The ground-state spin of Mn₉ as a ring of 3 diamonds

All 9 sites are Mn³⁺ (s = 2). H = Σ J Sᵢ·Sⱼ over 15 bonds (model values, cm⁻¹):
J = 12 on 1–2, 1–3, 1–8, 1–9, 2–4, 3–4, 4–5, 4–6, 5–7, 6–7, 7–8, 7–9
J = 10 on 2–3, 8–9
J = 6 on 5–6
Without diagonalizing, which total spin from 0 to 18 has the least energy E(S)? M is the total Sᶻ.

Bounds are rounded outwards (lower ones down, upper ones up). Differences and the percentage come from the printed bounds.

Lieb–Mattis fails on the loop 1–2–3–1, with its 3 antiferromagnetic bonds. A best collinear state turns 2, 3, 5, 6, 8, 9 down and frustrates 2–3, 5–6, 8–9, for an energy −680 + 2×104 = −472 and |M| = 6.

S(A) sums the spins on the sites A, and a ⊗ b → c gives the sizes of two spins and of their sum. In a coupled state Sᵢ acts as gᵢS(A) (projection theorem), with g = 1 at first. Joining A to B adds the energy K times the product S(A)·S(B), where K = Σ J gᵢgⱼ over the bonds between them:
  Align S(1,7) to 4: g = 1/2.
  Align S(2,3,5,6) to 8: g = 1/4, inner bonds 10×4 + 6×4 = 64.
  Align S(8,9) to 4: g = 1/2, inner bonds 10×4 = 40.
  S(2,3,5,6) with S₄, 8 ⊗ 2 → 6: product (42 − 72 − 6)/2 = −18, K = 4×12×(1/4) = 12, energy −216; g scales by (72 − 18)/42 = 9/7 and −2/7.
  S(2…6) with S(8,9), 6 ⊗ 4 → 10: product (110 − 42 − 20)/2 = 24, K = 0, energy 0; g scales by (42 + 24)/110 = 3/5 and 2/5.
  S(1,7) with S(2…6,8,9), 4 ⊗ 10 → 6: product (42 − 20 − 110)/2 = −44, K = 4×12×(27/140)×(1/2) + 4×12×(1/5)×(1/2) = 66/7, energy −2904/7.
So min E ≤ 64 + 40 − 216 − 2904/7 = −3688/7, with S = 6. A matrix-product state certifies E(6) ≤ −537.51. Any sector with a lower bound above that is out.

Split H − 72M into solvable pieces and their symmetry images, whose minima add up to a lower bound. M′ is a piece's own M:
  −2 S₅·S₆ is least at 2 ⊗ 2 → 4: 2×(−4) = −8
  3 S₁·S(2,8) − 9M′ is least at 2 ⊗ 4 → 2: 3×(−10) − 9×2 = −48; likewise S₁·S(2,9), S₁·S(3,8) and S₁·S(3,9)
  4 S₄·S(2,5) − 12M′ is least at 2 ⊗ 4 → 2: 4×(−10) − 12×2 = −64 [8 images]
  3 S(1,2,3)² − 18M′ is least at spin 2: 3×6 − 18×2 = −18; likewise S(1,8,9)²
  2 S(2,3,4)² − 12M′ is least at spin 2: 2×6 − 12×2 = −12; likewise S(7,8,9)²
  2 S(4,5,6)² − 12M′ is least at spin 2: 2×6 − 12×2 = −12; likewise S(5,6,7)²
Bonds in several pieces get their full J: 6 + 2×3 = 12 on 1–2; 6 + 4 = 10 on 2–3; 3×4 = 12 on 2–4, 4–5; 2×4 − 2 = 6 on 5–6 (and bonds equivalent by symmetry). The pieces' fields total 2×18 + 4×9 = 72 on 1; 18 + 3×12 + 2×9 = 72 on 2, 3, 8, 9; 6×12 = 72 on 4, 5, 6, 7. Subtract the squares' s(s+1) terms, 252. The sum is −8 − 4×48 − 8×64 − 2×18 − 2×12 − 2×12 − 252 = −1048, so at M = S, E(S) ≥ −1048 + 72S. That reaches −537.51 at S ≈ 7.09, and excludes S ≥ 8.

A moment bound minimizes ⟨H⟩ requiring only ⟨O†O⟩ ≥ 0 for spin polynomials O of a given degree (at degree 3, scalars and vectors on connected sites), and that S² acts as S(S+1) in the moments used. Optimality adds two facts about a sector's lowest state: ⟨[H, Sᵢ·Sⱼ×Sₖ]⟩ = 0, and ⟨[O, [H, O]]⟩ ≥ 0 for O = Σ c Sᵢ·Sⱼ. Certified bounds on E(S) (costs are for S = 6), with a dash where one wasn't run:
S | multiplets | degree 1 (11 moments, <0.1 s) ≥ | degree 2 (131, <0.1 s) ≥ | + optimality (131, 0.1 s) ≥ | + degree 3 (521, 0.6 s) ≥ | trial ≤
0 | 4600 | −514.37 | – | – | – | –
1 | 13,140 | −566.44 | −460.38 | – | – | –
2 | 19,845 | −601.10 | −484.45 | – | – | –
3 | 23,940 | −632.23 | −505.27 | – | – | –
4 | 25,200 | −659.14 | −521.36 | – | – | –
5 | 23,925 | −680.92 | −532.31 | −532.12 | −531.62 | −529.07
6 | 20,796 | −697.62 | −537.94 | −537.85 | −537.53 | −537.51
7 | 16,668 | −700.01 | −481.74 | −481.34 | −480.02 | −479.82
The spins not listed are already excluded.

Degree 1 removes S = 0; degree 2 removes S = 1 to 5 and 7. E(6) is enclosed to 0.02 cm⁻¹ (0.0037% of 537.51). So the ground state has S = 6, as the collinear state suggests. The lowest level of another spin lies between −531.62 + 537.51 = 5.89 and −529.07 + 537.53 = 8.46 cm⁻¹ higher.

Uncertified mean ⟨Sᶻᵢ⟩ at M = S = 6 in the last relaxation (trial state in brackets): −1.68 (−1.68) on {1}, 1.84 (1.84) on {2,3,8,9}, −1.68 (−1.68) on {4,7}, 1.84 (1.84) on {5,6}.